Stark shift of 1,2-dichlorobenzene at 8 kV/cm

Treat 1,2-dichlorobenzene (SMILES Clc1ccccc1Cl) as a rigid rotor with principal axes a, b and c, ignoring nuclear spin. Its calculated dipole (B3LYP/def2-SVPD) is 2.58 D along the a axis. With no angular momentum about the field, a state is a function of the field's direction n = (x, y, z) in the frame (a, b, c). In GHz, with its rounded rotational constants, a coupling of 0.5034 per D·kV/cm and L = −i n×∇ on the unit sphere,

H = 1.9 L_x² + 1.41 L_y² + 0.811 L_z² − 10.4x.

Bound its lowest eigenvalue E, and how well 8 kV/cm orients the dipole. All claims are about this model, not about experiment.

Bounds, including derived ones and any figure marked "at least", are rounded outwards (lower ones down, upper ones up). Gaps and percentages come from the printed bounds.

The field term alone gives E ≥ −10.4. To use the kinetic energy, take Barta's bound E ≥ min Hψ/ψ with ψ = exp(k·n). The linear part of this local energy is (2.221k_x − 10.4)x, when k_y = k_z = 0, and the rest is −1.9(n×k)_x² − 1.41(n×k)_y² − 0.811(n×k)_z². Cancelling the linear part, with k ≈ (4.68, 0, 0), proves E ≥ −31.0, worse than before. The better choice k = (1.7, 0, 0) has

Hψ/ψ ≈ −6.6243x − 2.3438y² − 4.0749z².

Add 4.075(x² + y² + z² − 1), which is zero, and complete the squares:

4.075(x − 0.8128)² + 1.731y² + 0.0001z² − 6.7671.

Done in exact fractions, this gives E ≥ −6.768.

From above, k = (2.2, 0, 0) has |⟨n⟩| = coth 2|k| − 1/(2|k|) = 0.773029, with |k| = 2.20000, and energy (0.773029/2.20000)(1.1105·2.2² − 10.4·2.2). Hence E ≤ −6.150.

For a convergent ladder, keep the spherical harmonics up to J, and within the rest replace the field term by its minimum, −10.4. That lowers H and leaves only shell J + 1 coupled; higher shells lie above 0.811(J + 2)(J + 3) − 10.4. At J = 0 the coupled levels solve E = −10.4²/[3(−8.18 − E)], the rest of shell 1 lies at −7.69 and −7.09, and the bound is the least of all these.

J | lower | Ritz (upper) | gap/|E| | time
0 | −12 | 0 | 194% | 5 ms
1 | −8.5 | −4.9 | 58% | 5 ms
2 | −6.39 | −6.03 | 5.8% | 5 ms
3 | −6.187 | −6.171 | 0.26% | 7 ms
4 | −6.18086 | −6.18048 | 0.0061% | 7 ms
5 | −6.1807477 | −6.1807420 | 9.2×10⁻⁵% | 10 ms
6 | −6.1807465 | −6.1807463 | 3.2×10⁻⁶% | 10 ms

So the exponentials miss E by 9.5% from below and 0.50% from above, and the ladder passes them at J = 2 and J = 3. Second-order perturbation theory, −(10.4²/2.221)/3 = −16.2, is too low by at least 10. Harmonic libration about the field, with quanta 4.107 and 5.416, gives half their sum less 10.4, or −5.639, too high by at least 0.54.

E is concave in the field, and its slope against the relative field is −10.4⟨cos⟩, for the angle between dipole and field. At 7.92 and 8.08 kV/cm it is at least −6.10082 and −6.26081, against at most −6.18074 midway. So (−6.10082 + 6.18074)/0.01 ≤ 10.4⟨cos⟩ ≤ (−6.18074 + 6.26081)/0.01, and for 1,2-dichlorobenzene ⟨cos⟩ lies in [0.7684, 0.7700]. The next eigenvalue of this H, 2.221 above E without a field, lies in [−1.127086, −1.127084] by the last row's matrices, which is 5.05366 to 5.05367 above it.

Gaps and ratios use the printed bounds unless stated. Intermediate decimals and uncertified values are each rounded from full precision. The comparisons with E use the table's best bounds, which are tighter than the worked exponentials'.